Branching on symmetry in a 2-RDM bound: 8 electrons in 6 orbitals of the molecule FN=[SiH2]

The molecule FH₂NSi (SMILES FN=[SiH2]). Bond lengths in Å: N–Si 1.62; Si–H4 1.45. We keep 8 electrons in 6 localized RHF/def2-SVP orbitals, and freeze the other 24. Filled in the mean field: 1 = p(F), 2 = σ(Si–H4), 3 = sp(N), 4 = π(N–Si). Empty: 5 = π*(N–Si), 6 = σ*(Si–H4).

H = Σ h_pq E_pq + ½ Σ (pq|rs)(E_pq E_rs − δ_qr E_ps), where E_pq = a_p†a_q + b_p†b_q, and a and b annihilate up and down electrons. Our bounds are for this finite model, defined by these rounded integrals, with h_pq = h_qp, (pq|rs) = (qp|rs) = (rs|pq) and all others zero. Repulsion integrals under 2 were replaced by their mean field. All energies are in millihartree.
h11 = −3038, h22 = −2479, h33 = −3343, h44 = −2946, h55 = −2344, h66 = −1871, h14 = −109, h15 = 36, h23 = −41, h26 = −65, h36 = 89, h45 = −491
(11|11) = 898, (11|22) = 150, (11|33) = 314, (11|44) = 293, (11|55) = 241, (11|66) = 171, (22|22) = 596, (22|33) = 230, (22|44) = 257, (22|55) = 299, (22|66) = 505, (33|33) = 739, (33|44) = 499, (33|55) = 379, (33|66) = 254, (44|44) = 490, (44|55) = 389, (44|66) = 280, (55|55) = 373, (55|66) = 308, (66|66) = 475
(14|14) = 3, (15|15) = 11, (24|24) = 6, (25|25) = 19, (26|26) = 114, (34|34) = 47, (35|35) = 29, (36|36) = 8, (45|45) = 114, (46|46) = 9, (56|56) = 21
(11|14) = 8, (11|15) = −76, (11|23) = 3, (11|26) = 16, (11|36) = −6, (11|45) = 69, (22|14) = −8, (22|15) = 16, (22|23) = −12, (22|26) = −75, (22|36) = 9, (22|45) = −41, (33|14) = 12, (33|15) = 3, (33|23) = 11, (33|26) = 23, (33|36) = −51, (33|45) = 172, (44|14) = 7, (44|15) = 8, (44|23) = 6, (44|26) = 34, (44|36) = −21, (44|45) = 116, (55|15) = 12, (55|26) = 39, (55|36) = −12, (55|45) = 37, (66|14) = −7, (66|15) = 14, (66|23) = −8, (66|26) = −64, (66|36) = 8, (66|45) = −31
(12|25) = 2, (12|56) = 2, (13|34) = 2, (14|45) = 11, (15|26) = 2, (15|45) = −5, (16|25) = 2, (16|56) = 2, (23|26) = 5, (23|45) = 4, (24|25) = −10, (24|35) = 2, (24|46) = 6, (24|56) = −10, (25|34) = −2, (25|35) = −4, (25|46) = −10, (25|56) = 17, (26|36) = −5, (26|45) = −7, (34|35) = 35, (34|46) = −3, (34|56) = −7, (35|46) = −3, (35|56) = −7, (36|45) = −18, (46|56) = −11

We want a narrow window on the energy E of the lowest singlet. Does symmetry help more than further positivity conditions? The variational 2-RDM (two-electron reduced density matrix) lower bound, or bootstrap, is a semidefinite program. Its unknowns are the one- and two-body moments (expectation values), and it minimizes ⟨H⟩ under conditions that the true state meets. The moments that it finds, the minimizer, need not be those of any state. They can be taken real, and averaged over spin rotations and the changes of orbitals' signs that leave H unchanged. We start with the sum rules ⟨N⟩ = 8, ⟨E_pq N⟩ = 8⟨E_pq⟩ and ⟨S²⟩ = 0, and with ⟨O†O⟩ ≥ 0 for every O that removes two electrons (the P condition), adds two (Q) or moves one (G). Our plan from the start is to branch on a symmetry. In the first step we compare that with some cheap conditions, and then we set a target for the gap. At each later step we try further conditions, going on to larger ones, up to a limit, if none gains much. We shortlist them by their results, and from that list keep the cheapest that meets the target, or else the cheapest that gains at least nine tenths as much as the best.

For orbital 1, say, α1 = a1†a1, β1 = b1†b1, α1′ = 1 − α1, n1 = E11, m1 = 2 − n1, S1 is its spin, and z1 and s1 project on zero and single occupation. A configuration lists the number of electrons in each orbital. The upper bound comes from a trial state, here the lowest singlet eigenvector, at −14066.029. Its main configurations, with their weights rounded down, are 222200 94.0%, 222020 4.3%, 202202 0.67%, 222110 0.43%, 122120 0.18%, 212111 0.10%. Numbers are computed in floating point unless they are called proved. Proved bounds are rounded outwards. Unproved energies and gains can be off by 1 in their last digit, as we round them so that they add up. Working uses the printed numbers, an expectation value given without working uses the unrounded moments, and a 0 may be a small number rounded.

Step 1. P, Q and G give −14067.298, which leaves a gap of 1.269. We show a few of the moments, rounded, in units of 10⁻⁵. We mostly pick ones that differ a lot from the trial state's, or that a test below depends on.
moment | meaning | trial state | minimizer
z2 | σ(Si–H4) empty | 730 | 851
m2m4 | holes in σ(Si–H4) times holes in π(N–Si) | 254 | 1343
m2n5 | holes in σ(Si–H4) times electrons in π*(N–Si) | 332 | 1607
n5n6 | electrons in π*(N–Si) times electrons in σ*(Si–H4) | 340 | 1600
S2·S4 | spin correlation of σ(Si–H4) and π(N–Si) | −58 | −57
E52² | a pair from σ(Si–H4) to π*(N–Si) | −2289 | −5128
E62² | a pair from σ(Si–H4) to σ*(Si–H4) | −16840 | −17555
Against the trial state, the minimizer changes the terms of H that move no electrons by +1.39. Among the others, it saves most on moving a pair from σ(Si–H4) to σ*(Si–H4) (−0.81), then a pair from σ(Si–H4) to π*(N–Si) (−0.54), then two electrons from σ(Si–H4) and π(N–Si) to π*(N–Si) and σ*(Si–H4) (−0.46).
With K = n5 + n6 electrons excited, ⟨K(K − 1)⟩/⟨K⟩ would be 1 for double excitations alone. It is 0.99 in the trial state and 1.21 in the minimizer, whose excitations come in larger bunches.

To find the numbered tests, we scan thousands of simple inequalities at the minimizer, and pick a few that it breaks, favouring short ones with a large estimated gain.

(1) An odd number of electrons in π(N–Si) leaves a net spin. With Y = m4 − 1 and T = 2 S2 + S4, Y + 2Tz is odd, so its square is at least 1, and averaging over rotations gives 3Y² + 4T² ≥ 3.
⟨Y²⟩ = ⟨1 − m4 + 2 z4⟩ = 100000 − 9596 + 2(4401) = 99206
⟨T²⟩ = ⟨3 s2 + ¾ s4 + 4 S2·S4⟩ = 3(46) + ¾(793) + 4(−57) ≈ 505
⟨3Y² + 4T² − 3⟩ = 3(99206) + 4(505) − 300000 = −362, which is impossible. The trial state gives 538. Mixing in 362/900 ≈ 40% of the trial state would repair it, so alone it can close at most that much of the gap.

Erdahl's T1 condition is ⟨O†O + OO†⟩ ≥ 0 for any sum O of products of three annihilators. The three-body terms cancel. T2 is like T1, but for products of a creator followed by two annihilators. Braces limit O to some orbitals. Three sets in braces give the orbitals for each of O's three factors. Doublet or quartet limits O to that spin.
A condition's cost is its number of Lagrange multipliers: one for an equation or inequality, and r(r + 1)/2 for each spin block with r rows, which makes 2034 for P, Q and G. Its least eigenvalue is that of its matrix at the current minimizer, in the moments' units, with a row for each distinct product of operators. Its gain is the rise in the bound when we add it and solve again.
To search for good orbitals for a type of condition, we estimate the gains of many choices, solve with up to three of the most promising, and list the best. Other candidates may just take the orbitals of a numbered test. In all we solve with 9 conditions, and list 5.
condition | cost | least eigenvalue | gain
(1) alone | 1 | – | 0.016
doublet T1 on {2,4,5,6} | 210 | −195 | 0.655
T1 on {2,4,5,6} | 220 | −195 | 0.655
quartet T2 on {2,4,5,6} | 300 | −243 | 0.812
T2 on {2,4,5}†{2,4}{5,6} | 378 | −271 | 0.565

Now consider symmetry. Every term of H changes the number of electrons in {1,4,5} by an even amount, so an eigenstate can be taken to have a definite parity there, which is that of the number of singly occupied orbitals.
{1,4,5} is even in the trial state, which requires four inequalities. The minimizer does worst on s1 − s4 + s5 ≥ 0, with ⟨s1 − s4 + s5⟩ = 195 − 793 + 510 = −88, which shows that it mixes in the other parity.

We can ask that a few orbitals have a positive reduced density matrix, with only the electron numbers and spins that the other orbitals can complete. Its higher moments are new unknowns, shared with any other condition on those orbitals.
We can add the density matrix of such a set with both parities, or branch: solve once with only its even states and once with only its odd ones, and take the lower of the two bounds.
orbitals | both parities | even | odd | gain
{1,4,5} | −14067.298 | −14067.131 | −13772.156 | 0.167
As planned, we branch on {1,4,5}, which gains less than the best of the conditions above, even though we put a low cap on their cost. Adding all of T1 instead would gain 1.164 at a cost of 2695. The odd branch is already above the trial state, so only the even one needs more work, and its gap is 1.102. We set a target of 0.3. From now on, a density matrix keeps only the states that can occur in that branch.

Step 2. The unit is now 10⁻⁴.
moment | meaning | trial state | minimizer
z2 | σ(Si–H4) empty | 73 | 84
m2n5 | holes in σ(Si–H4) times electrons in π*(N–Si) | 33 | 149
m4n6 | holes in π(N–Si) times electrons in σ*(Si–H4) | 33 | 136
n5n6 | electrons in π*(N–Si) times electrons in σ*(Si–H4) | 34 | 153
E62² | a pair from σ(Si–H4) to σ*(Si–H4) | −1684 | −1752
⟨K(K − 1)⟩/⟨K⟩ is 1.21, against 0.99 in the trial state.

(2) This tests the amplitude for moving two electrons from σ(Si–H4) and π*(N–Si) to π(N–Si) and σ*(Si–H4) with the T1 operators u = a2b4a6, v = b2a4a6 and w = a2b2a5, writing (u,v) for ⟨u†v + vu†⟩.
(u,u) = ⟨α2β4α6 + α2′β4′α6′⟩ = ⟨½ n6 + ¼ m2m4 − ¼ m2n6 − ¼ m4n6 − ⅓ S2·S4 + ⅓ S2·S6 − ⅓ S4·S6⟩ = ½(177) + ¼(127) − ¼(334) − ¼(136) − ⅓(−2) + ⅓(1) − ⅓(1) ≈ 3.4
(v,v) = ⟨β2α4α6 + β2′α4′α6′⟩ = ⟨½ n6 + ¼ m2m4 − ¼ m2n6 − ¼ m4n6 − ⅓ S2·S4 − ⅓ S2·S6 + ⅓ S4·S6⟩ = ½(177) + ¼(127) − ¼(334) − ¼(136) − ⅓(−2) − ⅓(1) + ⅓(1) ≈ 3.4
(w,w) = ⟨α2β2α5 + α2′β2′α5′⟩ = ⟨½ n5 + z2 − ½ m2n5⟩ = ½(997) + 84 − ½(149) = 508
(u,v) = ⟨−a2†b4†b2a4⟩ = ⟨⅔ S2·S4⟩ = ⅔(−2) ≈ −1.3
(u,w) = ⟨a6†b4†b2a5⟩ = ⟨⅓ E42E65 + ⅙ E62E45⟩ = ⅓(211) + ⅙(9) ≈ 72
(v,w) = ⟨−a4†a6†a5a2⟩ = ⟨−⅙ E42E65 + ⅙ E62E45⟩ = −⅙(211) + ⅙(9) ≈ −34
For O = 6u − 2v − w, (O,O) = 36(3.4) + 4(3.4) + 508 − 24(−1.3) − 12(72) + 4(−34) ≈ −325, which is impossible. The trial state gives 198.

(3) This tests the amplitude for moving two electrons from σ(Si–H4) and π*(N–Si) to π(N–Si) and σ*(Si–H4) with the T2 operators u = b2†a2b5, v = b4†a2b6 and w = b2†a4b6.
(u,u) = ⟨α2β2′β5 + α2′β2β5′⟩ = ⟨½ m2 − z2 − ⅔ S2·S5⟩ = ½(170) − 84 − ⅔(1) ≈ 0.3
(v,v) = ⟨α2β4′β6 + α2′β4β6′⟩ = ⟨½ m2 − ¼ m2m4 − ¼ m2n6 + ¼ m4n6 + ⅓ S2·S4 − ⅓ S2·S6 − ⅓ S4·S6⟩ = ½(170) − ¼(127) − ¼(334) + ¼(136) + ⅓(−2) − ⅓(1) − ⅓(1) ≈ 2.4
(w,w) = ⟨β2′α4β6 + β2α4′β6′⟩ = ⟨½ m4 − ¼ m2m4 + ¼ m2n6 − ¼ m4n6 + ⅓ S2·S4 − ⅓ S2·S6 − ⅓ S4·S6⟩ = ½(957) − ¼(127) + ¼(334) − ¼(136) + ⅓(−2) − ⅓(1) − ⅓(1) ≈ 495
(u,v) = ⟨−b2†b6†b5b4⟩ = ⟨−⅙ E24E65 + ⅙ E64E25⟩ = −⅙(3) + ⅙(−3) = −1
(u,w) = ⟨a4†b6†b5a2⟩ = ⟨⅓ E42E65 + ⅙ E62E45⟩ = ⅓(211) + ⅙(9) ≈ 72
(v,w) = ⟨−a4†b4†b2a2⟩ = ⟨−½ E42²⟩ = −½(114) = −57
For O = 5u − 3v − w, (O,O) = 25(0.3) + 9(2.4) + 495 − 30(−1) − 10(72) + 6(−57) ≈ −508, which is impossible. The trial state gives 176.

We solve with 14 conditions, and list 8.
condition | cost | least eigenvalue | gain
(2) with any coefficients | 6 | −8.3 | 0.251
(3) with any coefficients | 6 | −14 | 0.273
quartet T2 on {2,5,6} | 45 | −6.5 | 0.149
quartet T1 on {1,2,3,4,5} | 55 | 0.37 | 0.000
T2 on {2,4}†{2,4}{5,6} | 172 | −23 | 0.440
T1 on {2,4,5,6} | 220 | −20 | 0.736
quartet T2 on {2,4,5,6} | 300 | −23 | 0.759
doublet T2 on {2,6}†{4,5}{2,3,6} | 300 | −23 | 0.681
We keep T1 on {2,4,5,6}, and the gap falls to 0.366.

Step 3. The unit is now 10⁻⁵.
moment | meaning | trial state | minimizer
z2 | σ(Si–H4) empty | 730 | 742
m2n5 | holes in σ(Si–H4) times electrons in π*(N–Si) | 332 | 712
n5n6 | electrons in π*(N–Si) times electrons in σ*(Si–H4) | 340 | 762
S2·S6 | spin correlation of σ(Si–H4) and σ*(Si–H4) | 26 | 31
E63E54 | electrons from sp(N) to σ*(Si–H4) and from π(N–Si) to π*(N–Si) | 4674 | 5303

(4) This tests the amplitude for moving two electrons from σ(Si–H4) and π*(N–Si) to π(N–Si) and σ*(Si–H4) with the T2 operators u = b2†a2b6, v = b2†a3b6, w = a4†a2a5 and x = b4†a2b5.
(u,u) = ⟨α2β2′β6 + α2′β2β6′⟩ = ⟨½ m2 − z2 − ⅔ S2·S6⟩ = 28
(v,v) = ⟨β2′α3β6 + β2α3′β6′⟩ = ⟨½ m3 − ¼ m2m3 + ¼ m2n6 − ¼ m3n6 + ⅓ S2·S3 − ⅓ S2·S6 − ⅓ S3·S6⟩ = 790
(w,w) = ⟨α2α4′α5 + α2′α4α5′⟩ = ⟨½ m2 − ¼ m2m4 − ¼ m2n5 + ¼ m4n5 − ⅓ S2·S4 + ⅓ S2·S5 − ⅓ S4·S5⟩ = 5242
(x,x) = ⟨α2β4′β5 + α2′β4β5′⟩ = ⟨½ m2 − ¼ m2m4 − ¼ m2n5 + ¼ m4n5 + ⅓ S2·S4 − ⅓ S2·S5 − ⅓ S4·S5⟩ = 5242
(u,v) = ⟨−a3†a2 + a3†a2β2′ + a3†a2β6⟩ = ⟨−½ E32 + ½ E32m2 + ⅓ E32n6 + ⅙ E62E36⟩ = 55
(u,w) = ⟨a4†b6†b2a5⟩ = ⟨⅙ E42E65 + ⅓ E62E45⟩ = 239
(u,x) = ⟨−b4†b6†b5b2⟩ = ⟨−⅙ E42E65 + ⅙ E62E45⟩ = −327
(v,w) = 0
(v,x) = 0
(w,x) = ⟨a4†b5†b4a5⟩ = ⟨−⅔ S4·S5⟩ = 237
For O = 17u − v − w + x, (O,O) = 289(28) + 790 + 5242 + 5242 − 34(55) − 34(239) + 34(−327) + 2(0) − 2(0) − 2(237) = −2222, which is impossible. The trial state gives 3714. So alone it can close at most 2222/5936 ≈ 37% of the gap.

(5) The spin of σ*(Si–H4) can couple to σ(Si–H4) only while that holds one electron, and S2·S6 is −¾ in a singlet and ¼ in a triplet. So S2·S6 ≤ ¼ s2.
⟨¼ s2 − S2·S6⟩ = ¼(98) − 31 = −6.5, which is impossible. The trial state gives 4.3. So alone it can close at most 6.5/10.8 ≈ 60% of the gap.

A density matrix has a row for each allowed state. Higher moments are chosen to make the least eigenvalue as large as possible, even where kept conditions share them.
We solve with 13 conditions, and list 9.
condition | cost | least eigenvalue | gain
(4) alone | 1 | – | 0.007
(5) alone | 1 | – | 0.012
density matrix of {2,6} | 15 | −4.0 | 0.018
quartet T2 on {2,3,6} | 45 | −20 | 0.007
T2 on {2,4}†{2,3}{5,6} | 172 | −13 | 0.017
density matrices of {2,3,6}, {2,4,6} and {2,5,6} | 209 | −14 | 0.157
quartet T1 | 210 | 0.21 | 0.000
quartet T2 on {2,4,5,6} | 300 | −19 | 0.052
doublet T2 on {2,6}†{2,6}{1,4,5} | 300 | −27 | 0.048
The last addition has cut the gain of quartet T2 on {2,4,5,6} from 0.759 to 0.052. We keep the density matrices of {2,3,6}, {2,4,6} and {2,5,6}, and the gap falls to 0.209.

T2′ extends T2 by letting each of its two squares add its own single annihilators, on any of the same orbitals, to O.
That meets the target. Without branching, the same additions and the density matrix of {1,4,5} with both parities would leave 0.353. For comparison, the even branch would leave 0.097 with all of T1 at a cost of 2695, or 0.002 with all of T2′ at a cost of 30201.

For the conditions that we kept, the Lagrange multipliers write H as a constant plus terms with nonnegative expectation values (a sum-of-squares certificate, too long to print). Rounding them and the trial state, checking in exact arithmetic and rounding the result outwards proves that the odd branch is at least −13772.157, and that −14066.238 ≤ E ≤ −14066.028.
Evaluating the certificate in the trial state shows where the remaining gap is, rounded so as to add up: 0.007 in P, 0.035 in Q, 0.089 in G, 0.008 in the density matrix of {1,4,5}, 0.045 in T1 on {2,4,5,6} and 0.025 in the density matrices of {2,3,6}, {2,4,6} and {2,5,6}.